Magnetization curves of an Ising model on the bcc lattice, with J₁, J₂, J₄ and J₅

The infinite bcc lattice consists of the integer points (x, y, z) with all three coordinates even or all odd, with metric R² = x² + y² + z². Each site has a spin σ = ±1, and H = Σ J σᵢσⱼ, counting each pair once, with couplings labelled by symmetry class.

class | R² | example | pairs per site
1 | 3 | (0,0,0) to (1,1,1) | 4
2 | 4 | (0,0,0) to (2,0,0) | 3
4 | 11 | (0,0,0) to (3,1,1) | 12
5 | 12 | (0,0,0) to (2,2,2) | 4

Bound the least energy per site E₀ at each magnetization M from 0 to 1, for (J₁, J₂, J₄, J₅) = (3, 2, 1, 2), (6, −4, 3, 6), (4, −2, −1, 4), (12, 3, 2, −6) and (10, 7, 2, −1).

With spatial averages M = ⟨σ⟩ and C = ⟨σᵢσⱼ⟩, the energy per site is E = 4J₁C₁ + 3J₂C₂ + 12J₄C₄ + 4J₅C₅. An inequality that holds in every state of a small cluster can be averaged over all the cluster's symmetry images. That makes it a linear constraint on these moments in any configuration, periodic or not. Below, a, b, c, … are the values on a cluster's sites, in order, and brackets give the classes of their pairs. Coexisting domains of two structures attain the chord between their points (M, E). Kanamori's method proves a chord to be E₀ by writing E minus the chord as a sum of nonnegative terms.

For (3, 2, 1, 2), E = 12C₁ + 6C₂ + 12C₄ + 8C₅. A search of periodic cells suggests these structures, with moments (M, C₁, C₂, C₄, C₅):
I: σ = −1 only where x + y + z ≡ 0, 1 mod 4 (4-site cell, B32 order); (0, 0, −1, 0, −1); E = −14
II: σ = −1 only where x + y + z ≡ 0 mod 4 (4-site cell, D0₃ order); (1/2, 0, 0, 0, 0); E = 0
III: σ = +1 everywhere; (1, 1, 1, 1, 1); E = 38

On the pair a (0,0,0), b (2,0,0) [in class 2], L₁ = ⟨(1−a)(1−b)⟩ = 1 − 2M + C₂ ≥ 0.
On the tetrahedron a (0,0,0), b (2,0,0), c (1,−1,1), d (1,1,1) [ac, ad, bc, bd in class 1; ab, cd in 2], ⟨(a+b+c+d−1)²⟩ = 5 − 8M + 8C₁ + 4C₂ ≥ 1, as the sum is odd, so L₂ = 1 − 2M + 2C₁ + C₂ ≥ 0.
On the tetrahedron a (1,1,−1), b (0,2,0), c (−1,−1,1), d (2,0,2) [ab in 1; ad, bc, cd in 4; ac, bd in 5], ⟨(a+b+c+d−1)²⟩ = 5 − 8M + 2C₁ + 6C₄ + 4C₅ ≥ 1, so L₃ = 2 − 4M + C₁ + 3C₄ + 2C₅ ≥ 0.
Chord I–II is exact, as E − (28M − 14) = 2L₁ + 4L₂ + 4L₃ ≥ 0.
On (0,0,0), (2,2,2) [in class 5], L₄ = ⟨(1−a)(1−b)⟩ = 1 − 2M + C₅ ≥ 0.
On (0,0,0), (3,1,1) [in class 4], L₅ = ⟨(1−a)(1−b)⟩ = 1 − 2M + C₄ ≥ 0.
On (0,0,0), (1,1,1) [in class 1], L₆ = ⟨(1−a)(1−b)⟩ = 1 − 2M + C₁ ≥ 0.
Chord II–III is exact, as E − (76M − 38) = 6L₁ + 8L₄ + 12L₅ + 12L₆ ≥ 0.

So in a field, with energy E − hM, M = 0 for 0 < h < 28, M = 1/2 for 28 < h < 76 and M = 1 for h > 76. A linear program at fixed M also bounds E₀, starting from the range that the one-site moment leaves each term alone (Fréchet's inequalities). The table gives its bound at the M of I and II as larger clusters are admitted, and the worst gap there, relative to the 14 by which I beats a random arrangement with the same M, which has E = 0.

M | 0 | 1/2 | gap
each term alone (Fréchet) | −38 | 0 | 171%
plus L on ≤ 4 sites | −14 | 0 | 0

For (6, −4, 3, 6), E = 24C₁ − 12C₂ + 36C₄ + 24C₅. The candidates are:
IV: σ = −1 only where x ≡ 0 mod 2 (2-site cell, B2 order); (0, −1, 1, −1, 1); E = −48
V: σ = −1 only where z ≡ 0 mod 4 (4-site cell); (1/2, 0, 2/3, 0, 0); E = −8
III: M = 1, E = 72

On the tetrahedron a (2,2,0), b (2,0,0), c (0,0,0), d (0,0,2) [ab, bc, cd in 2; da in 5], one of a = b, b = c, c = d, d ≠ a must fail. Their failure rates obey 3(1 − C₂)/2 + (1 + C₅)/2 ≥ 1, or L₇ = 2 − 3C₂ + C₅ ≥ 0.
Chord IV–V is exact, as E − (80M − 48) = 10L₃ + 6L₅ + 14L₆ + 4L₇ ≥ 0.
Chord V–III is exact, as E − (160M − 88) = 20L₄ + 36L₅ + 24L₆ + 4L₇ ≥ 0.
So M = 0 for 0 < h < 80, M = 1/2 for 80 < h < 160 and M = 1 for h > 160. At M = 0 the linear program's bound, with Fréchet's inequalities always kept, drops from −48 to −80 without L₃. No other single L matters there.

For (4, −2, −1, 4), E = 16C₁ − 6C₂ − 12C₄ + 16C₅. The candidates are:
VI: σ = −1 only where z ≡ 0, 1 mod 4 (4-site cell, B11 order); (0, 0, 1/3, 0, −1); E = −18
VII: σ = −1 only where z ≡ 0 mod 3 (3-site cell, C11b order); (1/3, −1/3, 5/9, 1/9, −1/3); E = −46/3
III: M = 1, E = 14

On (0,0,0), (1,1,1), (2,2,2) [ab, bc in 1; ac in 5], (a+b+c)² ≥ 1 gives L₈ = 1 + 2C₁ + C₅ ≥ 0.
On a (−1,1,−1), b (0,0,0), c (2,0,0), d (2,2,0), e (1,1,1), f (1,3,1), g (0,0,2), add these lines, whose means follow the arrows:
  ab + de + eg − df → 2C₁
  −(bc + bg + ef) → −3C₂
  bf − (ac + ad + cf) − 2(ag + fg) → −6C₄
  2af + dg → 3C₅
  cg − ae → 0, in a further class 3, with R² = 8
Over 2⁷ states the least sum is −4, so L₉ = 4 + 2C₁ − 3C₂ − 6C₄ + 3C₅ ≥ 0.
Chord VI–VII is exact, as E − (8M − 18) = 4L₄ + 6L₈ + 2L₉ ≥ 0.
Chord VII–III is exact, as E − (44M − 30) = 10L₄ + 12L₆ + 2L₉ ≥ 0.
So M = 0 for 0 < h < 8, M = 1/3 for 8 < h < 44 and M = 1 for h > 44. At M = 0 the linear program's bound drops from −18 to −114/5 without L₈ and −30 without L₉. No other single L matters there.

For (12, 3, 2, −6), E = 48C₁ + 9C₂ + 24C₄ − 24C₅. The candidates are:
IV: M = 0, E = −87
VIII: σ = −1 only at (0,0,0), (2,0,0), (0,0,2), with periods (2,2,2), (2,−2,2), (−2,2,2) (8-site cell); (1/4, −1/2, 1/2, −1/2, 1); E = −111/2
IX: σ = −1 only at (0,0,0), with periods (0,2,0), (2,0,2), (2,0,−2) (4-site cell); (1/2, 0, 1/3, 0, 1); E = −21
X: σ = −1 only at (0,0,0), with periods (2,2,2), (2,−2,2), (−2,2,2) (8-site cell); (3/4, 1/2, 1/2, 1/2, 1); E = 33/2
III: M = 1, E = 57

Chord IV–VIII is exact, as E − (126M − 87) = 9L₂ + 24L₅ + 30L₆ + 24(1 − C₅) ≥ 0.
On a (−1,1,−1), b (1,1,−1), c (0,0,0), d (2,0,0), e (0,2,0), f (2,2,0), g (−1,1,1), k (1,1,1), l (0,0,2), add:
  −3(a + b + c + d + e + f + g + k) → −24M
  ac + ae + bc + bd + be + bf + cg + ck + dk + eg + ek + fk → 12C₁
  4ef + ab + ag + bk + cd + ce + cl + df + gk → 12C₂
  ad + af + dg + fg → 4C₄
  −4fl → −4C₅
  ak + bg + de − 3el → 0, in class 3
Over 2⁹ states the least sum is −12, so L₁₀ = 3 − 6M + 3C₁ + 3C₂ + C₄ − C₅ ≥ 0.
Chord VIII–IX is exact, as E − (138M − 90) = 21L₅ + 39L₆ + 3L₁₀ + 21(1 − C₅) ≥ 0.
On the sites of L₁₀, add:
  −5(a + b + c + d + e + f + g + k) → −40M
  2bf + ac + ae + bc + bd + be + cg + ck + dk + eg + ek + fk + gl → 14C₁
  3ef + 2df + ab + ag + bk + cd + ce + cl + gk → 12C₂
  ad + af + dg − bl → 2C₄
  −4fl → −4C₅
  ak + bg + de − dl − 2el → 0, in class 3
Over 2⁹ states the least sum is −20, so L₁₁ = 10 − 20M + 7C₁ + 6C₂ + C₄ − 2C₅ ≥ 0.
Chord IX–X is exact, as E − (150M − 96) = (45/2)L₅ + (75/2)L₆ + (3/2)L₁₁ + 21(1 − C₅) ≥ 0.
Chord X–III is exact, as E − (162M − 105) = 9L₁ + 24L₅ + 48L₆ + 24(1 − C₅) ≥ 0.
So M = 0 for 0 < h < 126, M = 1/4 for 126 < h < 138, M = 1/2 for 138 < h < 150, M = 3/4 for 150 < h < 162 and M = 1 for h > 162. At M = 0 the linear program's bound drops from −87 to −90 without L₂. No other single L matters there.

For (10, 7, 2, −1), E = 40C₁ + 21C₂ + 24C₄ − 4C₅. The candidates are:
IV: M = 0, E = −47
VIII: M = 1/4, E = −51/2
II: M = 1/2, E = 0
X: M = 3/4, E = 77/2
III: M = 1, E = 81

On (−2,0,0), (1,1,1), (0,2,2) [bc in 1; ab in 4; ac in 5], (a+b−c)² ≥ 1 gives L₁₂ = 1 − C₁ + C₄ − C₅ ≥ 0.
Chord IV–VIII is exact, as E − (86M − 47) = 21L₂ + 22L₅ + 2L₁₂ + 2(1 − C₅) ≥ 0.
Chord VIII–II is exact, as E − (102M − 51) = 9L₂ + 20L₅ + 10L₆ + 4L₁₀ ≥ 0.
Chord II–X is exact, as E − (154M − 77) = 9L₁ + 22L₅ + 26L₆ + 2L₁₁ ≥ 0.
Chord X–III is exact, as E − (170M − 89) = 21L₁ + 24L₅ + 40L₆ + 4(1 − C₅) ≥ 0.
So M = 0 for 0 < h < 86, M = 1/4 for 86 < h < 102, M = 1/2 for 102 < h < 154, M = 3/4 for 154 < h < 170 and M = 1 for h > 170. At M = 0 the linear program's bound drops from −47 to −54 without L₂ and −143/3 without L₁₂. No other single L matters there.

The searches whose results were kept took 0.6 s, with candidate clusters and inequalities already listed.